Ground-state bootstrap of a ring of quartic oscillators with one diagonal

On the whole of ℝ⁴, with ħ = 1, H = ½(p_x² + p_y² + p_z² + p_w²) + V and
  V = 0.5(x⁴ + y⁴ + z⁴ + w⁴) + 0.25[(x − w)² + (x − y)² + (x − z)² + (y − z)² + (z − w)²].
Bound the ground energy E₀ on both sides.

Bounds, including derived ones, are rounded outwards (lower ones down, upper ones up). Widths and growth factors come from the printed numbers, and keep two significant digits.

Expanded, V = 0.5x⁴ + 0.5y⁴ + 0.5z⁴ + 0.5w⁴ + 0.75x² − 0.5xy − 0.5xz − 0.5xw + 0.5y² − 0.5yz + 0.75z² − 0.5zw + 0.5w². The ground state is invariant under (x, y, z, w) → (−x, −y, −z, −w), (y, w) → (w, y) and (x, z) → (z, x). The partial derivatives of V are
  V_x = 2x³ + 1.5x − 0.5y − 0.5z − 0.5w
  V_y = 2y³ − 0.5x + y − 0.5z
  V_z = 2z³ − 0.5x − 0.5y + 1.5z − 0.5w
  V_w = 2w³ − 0.5x − 0.5z + w
Stationarity, ⟨[H, O]⟩ = 0, gives
  O = xp_x: ⟨p_x²⟩ = 2⟨x⁴⟩ + 1.5⟨x²⟩ − 0.5⟨xy⟩ − 0.5⟨xz⟩ − 0.5⟨xw⟩
  O = yp_y: ⟨p_y²⟩ = 2⟨y⁴⟩ − 0.5⟨xy⟩ + ⟨y²⟩ − 0.5⟨yz⟩
  O = xp_y − yp_x: −2⟨x³y⟩ + 2⟨xy³⟩ − 0.5⟨x²⟩ − 0.5⟨xy⟩ − 0.5⟨xz⟩ + 0.5⟨y²⟩ + 0.5⟨yz⟩ + 0.5⟨yw⟩ = 0
  O = xp_w − wp_x: −2⟨x³w⟩ + 2⟨xw³⟩ − 0.5⟨x²⟩ − 0.5⟨xz⟩ − 0.5⟨xw⟩ + 0.5⟨yw⟩ + 0.5⟨zw⟩ + 0.5⟨w²⟩ = 0
  O = yp_z − zp_y: −2⟨y³z⟩ + 2⟨yz³⟩ − 0.5⟨xy⟩ + 0.5⟨xz⟩ − 0.5⟨y²⟩ + 0.5⟨yz⟩ − 0.5⟨yw⟩ + 0.5⟨z²⟩ = 0
  O = zp_w − wp_z: −2⟨z³w⟩ + 2⟨zw³⟩ − 0.5⟨xz⟩ + 0.5⟨xw⟩ + 0.5⟨yw⟩ − 0.5⟨z²⟩ − 0.5⟨zw⟩ + 0.5⟨w²⟩ = 0
So E₀ = ⟨ε⟩, with ε = 1.5x⁴ + 1.5y⁴ + 1.5z⁴ + 1.5w⁴ + 1.5x² − xy − xz − xw + y² − yz + 1.5z² − zw + w².

Every state has ⟨O†O⟩ ≥ 0, and the ground state also has ⟨O†[H, O]⟩ ≥ 0, as O cannot lower its energy. For O = ∂_x + W, with a polynomial W, these are ⟨P⟩ ≥ 0 and ⟨N⟩ ≥ 0, where
  P = xV_x + W² − W_x, N = ½V_xx − 2WV_x + 0.5|∇W|², and likewise in the other variables.

From below:
  O = ∂_x + 1.5x − 0.2y − 0.2z − 0.2w: P₁ = 2x⁴ + 3.75x² − 1.1xy − 1.1xz − 1.1xw + 0.04y² + 0.08yz + 0.08yw + 0.04z² + 0.08zw + 0.04w² − 1.5
  O = ∂_y − 0.2x + 1.3y − 0.2z: P₂ = 2y⁴ + 0.04x² − 1.02xy + 0.08xz + 2.69y² − 1.02yz + 0.04z² − 1.3
  O = ∂_z − 0.2x − 0.2y + 1.5z − 0.2w: P₃ = 2z⁴ + 0.04x² + 0.08xy − 1.1xz + 0.08xw + 0.04y² − 1.1yz + 0.08yw + 3.75z² − 1.1zw + 0.04w² − 1.5
  O = ∂_w − 0.2x − 0.2z + 1.3w: P₄ = 2w⁴ + 0.04x² + 0.08xz − 1.02xw + 0.04z² − 1.02zw + 2.69w² − 1.3
  ε − 0.5P₁ − 0.5P₂ − 0.5P₃ − 0.5P₄ = 0.5x⁴ + 0.5y⁴ + 0.5z⁴ + 0.5w⁴ − 0.435x² + 0.02xy + 0.02xz + 0.02xw − 0.385y² + 0.02yz − 0.08yw − 0.435z² + 0.02zw − 0.385w² + 2.8
This is 2.39 plus a sum of squares, whose exact Gram matrix has size 11.
Hence E₀ ≥ 2.39.

From above:
  O = ∂_x + 2.2x: N₅ = −8.8x⁴ − 3.6x² + 2.2xy + 2.2xz + 2.2xw + 3.17
  O = ∂_y + 2.1y: N₆ = −8.4y⁴ + 2.1xy − 1.2y² + 2.1yz + 2.705
  O = ∂_z + 2.2z: N₇ = −8.8z⁴ + 2.2xz + 2.2yz − 3.6z² + 2.2zw + 3.17
  O = ∂_w + 2.1w: N₈ = −8.4w⁴ + 2.1xw + 2.1zw − 1.2w² + 2.705
  −ε − 0.23N₅ − 0.24N₆ − 0.23N₇ − 0.24N₈ = 0.524x⁴ + 0.516y⁴ + 0.524z⁴ + 0.516w⁴ − 0.672x² − 0.01xy − 0.012xz − 0.01xw − 0.712y² − 0.01yz − 0.672z² − 0.01zw − 0.712w² − 2.7566
This is −3.74 plus a sum of squares, whose exact Gram matrix has size 10.
Hence E₀ ≤ 3.74.

Give weight 1 to x, y, z and w and weight 2 to each momentum. Both conditions, for all O up to a total weight, and stationarity, for products of two such O, form a semidefinite program in the moments. Its least and greatest ⟨H⟩ bound E₀, and its duals are checked exactly. The width between the bounds is relative to the zero-point energy, E₀ − min V ≈ 2.90.

constraints | free moments | lower | upper | width | seconds
⟨V⟩ with position moments only | 19 | 0 | none | — | 0.04
weight 2, without ⟨O†[H, O]⟩ ≥ 0 | 18 | 2.47 | none | — | 0.05
weight 2 (19 operators) | 18 | 2.47 | 3.63 | 0.40 | 0.07
weight 3 (55 operators) | 56 | 2.8934 | 2.930 | 0.013 | 0.4
weight 4 (140 operators) | 138 | 2.8958907 | 2.89624 | 1.2×10⁻⁴ | 4
weight 5 (316 operators) | 322 | 2.89589999 | 2.89590031 | 1.1×10⁻⁷ | 77

Trial states give E₀ ≤ 2.933 (Hartree product) and E₀ ≤ 2.89590001 (15 oscillator states a variable). The bootstrap's upper bound passes the first at weight 3.

With constraints left out at weight 3, each bound's distance from the opposite end of the best interval, [2.89589999, 2.89590001], grows by the factor in brackets:

restriction | lower | upper
momenta appear in no product | 2.8878 (×3.2) | 3.50 (×18)
no O above weight 2 mixes variables | 2.8919 (×1.6) | 2.938 (×1.2)
no O above weight 2 mixes three variables | 2.8934 (×1.0) | 2.930 (×1.0)
⟨O†O⟩ only without momenta | 1.47 (×570) | 3.53 (×19)
no O of weight 3 acts on y or w | 2.67 (×90) | 3.29 (×12)

The same constraints bound other means. The further columns are uncertified.

mean of | certified at weight 3 | a loose optimum at weight 2, without ⟨O†[H, O]⟩ ≥ 0 | Hartree product state
x² | [0.2887, 0.2970] | 0.3705 | 0.28
y² | [0.305, 0.316] | 0.40 | 0.31
xy | [0.0281, 0.0352] | 0.067 | 0 within 10⁻⁴
yw | [0.0043, 0.0138] | 0.029 | 0 within 10⁻⁴
x⁴ | [0.241, 0.252] | 0.1373 | 0.23
p_x² | [0.879, 0.892] | 0.73 | 0.88

The loose optimum has ⟨x⁴⟩/⟨x²⟩² = 1.00, as if |x| took a single value, while the true ratio is in [2.73, 3.03]. The covariance of x and y is in [0.0281, 0.0352], so they are correlated. The variance of x is at least 0.288, so the dipole sum rule makes its polarizability at least 4 × 0.288² ≥ 0.331.